The ground-state spin of Mn₈ as a doubly bridged double cubane

Sites 1, 2, 7, 8 are Mn³⁺ (s = 2); sites 3, 4, 5, 6 are Mn²⁺ (s = 5/2). H = Σ J Sᵢ·Sⱼ over 14 bonds (model values, cm⁻¹):
J = 10 on 1–2, 7–8
J = 6 on 3–4, 5–6
J = 4 on 1–3, 1–4, 2–3, 2–4, 5–7, 5–8, 6–7, 6–8
J = 2 on 3–6, 4–5
Without diagonalizing, which total spin from 0 to 18 has the least energy E(S)? M is the total Sᶻ.

Bounds are rounded outwards (lower ones down, upper ones up). Differences and the percentage come from the printed bounds.

Lieb–Mattis fails on the loop 1–2–3–1, with its 3 antiferromagnetic bonds. A best collinear state turns 2, 3, 5, 7 down and frustrates 1–4, 2–3, 5–7, 6–8, for an energy −340 + 2×80 = −180 and |M| = 0.

S(A) sums the spins on the sites A, and a ⊗ b → c gives the sizes of two spins and of their sum. In a coupled state Sᵢ acts as gᵢS(A) (projection theorem), with g = 1 at first. Joining A to B adds the energy K times the product S(A)·S(B), where K = Σ J gᵢgⱼ over the bonds between them:
  Align S(3,5) to 5: g = 1/2.
  Align S(4,6) to 5: g = 1/2.
  S₁ with S₂, 2 ⊗ 2 → 0: product (0 − 6 − 6)/2 = −6, K = 10, energy −60.
  S₇ with S₈, 2 ⊗ 2 → 0: product (0 − 6 − 6)/2 = −6, K = 10, energy −60.
  S(3,5) with S(4,6), 5 ⊗ 5 → 0: product (0 − 30 − 30)/2 = −30, K = 2×6×(1/2)×(1/2) + 2×2×(1/2)×(1/2) = 4, energy −120.
So min E ≤ −2×60 − 120 = −240, with S = 0. A matrix-product state certifies E(0) ≤ −243.28. Any sector with a lower bound above that is out.

Split H − 8M into solvable pieces, whose minima add up to a lower bound. M′ is a piece's own M:
  6 S₁·S₂ − 4M′ is least at 2 ⊗ 2 → 0: 6×(−6) − 4×0 = −36; likewise S₇·S₈
  2 S(1,2,3,4)² − 4M′ is least at spin 0: 2×0 − 4×0 = 0; likewise S(5,6,7,8)²
  2 S(3,5)·S(4,6) − 4M′ is least at 5 ⊗ 5 → 1: 2×(−29) − 4×1 = −62
Bonds in several pieces get their full J: 6 + 4 = 10 on 1–2; 4 + 2 = 6 on 3–4 (and bonds equivalent by symmetry). The pieces' fields total 2×4 = 8 on every site. Subtract the squares' s(s+1) terms, 118. The sum is −2×36 − 62 − 118 = −252, so at M = S, E(S) ≥ −252 + 8S. That reaches −243.28 at S ≈ 1.09, and excludes S ≥ 2.

A moment bound minimizes ⟨H⟩ requiring only ⟨O†O⟩ ≥ 0 for spin polynomials O of a given degree (at degree 3, scalars and vectors on connected sites), and that S² acts as S(S+1) in the moments used. Optimality adds two facts about a sector's lowest state: ⟨[H, Sᵢ·Sⱼ×Sₖ]⟩ = 0, and ⟨[O, [H, O]]⟩ ≥ 0 for O = Σ c Sᵢ·Sⱼ. Certified bounds on E(S) (costs are for S = 0):
S | multiplets | degree 1 (7 moments, <0.1 s) ≥ | degree 2 (67, <0.1 s) ≥ | + optimality (67, <0.1 s) ≥ | + degree 3 (278, 0.6 s) ≥ | trial ≤
0 | 1650 | −260.01 | −243.53 | −243.53 | −243.30 | −243.28
1 | 4735 | −256.81 | −239.44 | −239.43 | −239.14 | −239.12
The spins not listed are already excluded.

Degree 1 removes none; degree 2 removes S = 1. E(0) is enclosed to 0.02 cm⁻¹ (0.0082% of 243.28). So the ground state has S = 0, as the collinear state suggests. The lowest level of another spin lies between −239.14 + 243.28 = 4.14 and −239.12 + 243.3 = 4.18 cm⁻¹ higher.

Uncertified, symmetrized ⟨Sᵢ·Sⱼ⟩ at S = 0 in the last relaxation (trial state in brackets), for one bond of each symmetry class: −6.00 (−6.00) on 1–2, 0.00 (0.00) on 1–3, −8.15 (−8.15) on 3–4, −6.36 (−6.37) on 3–6.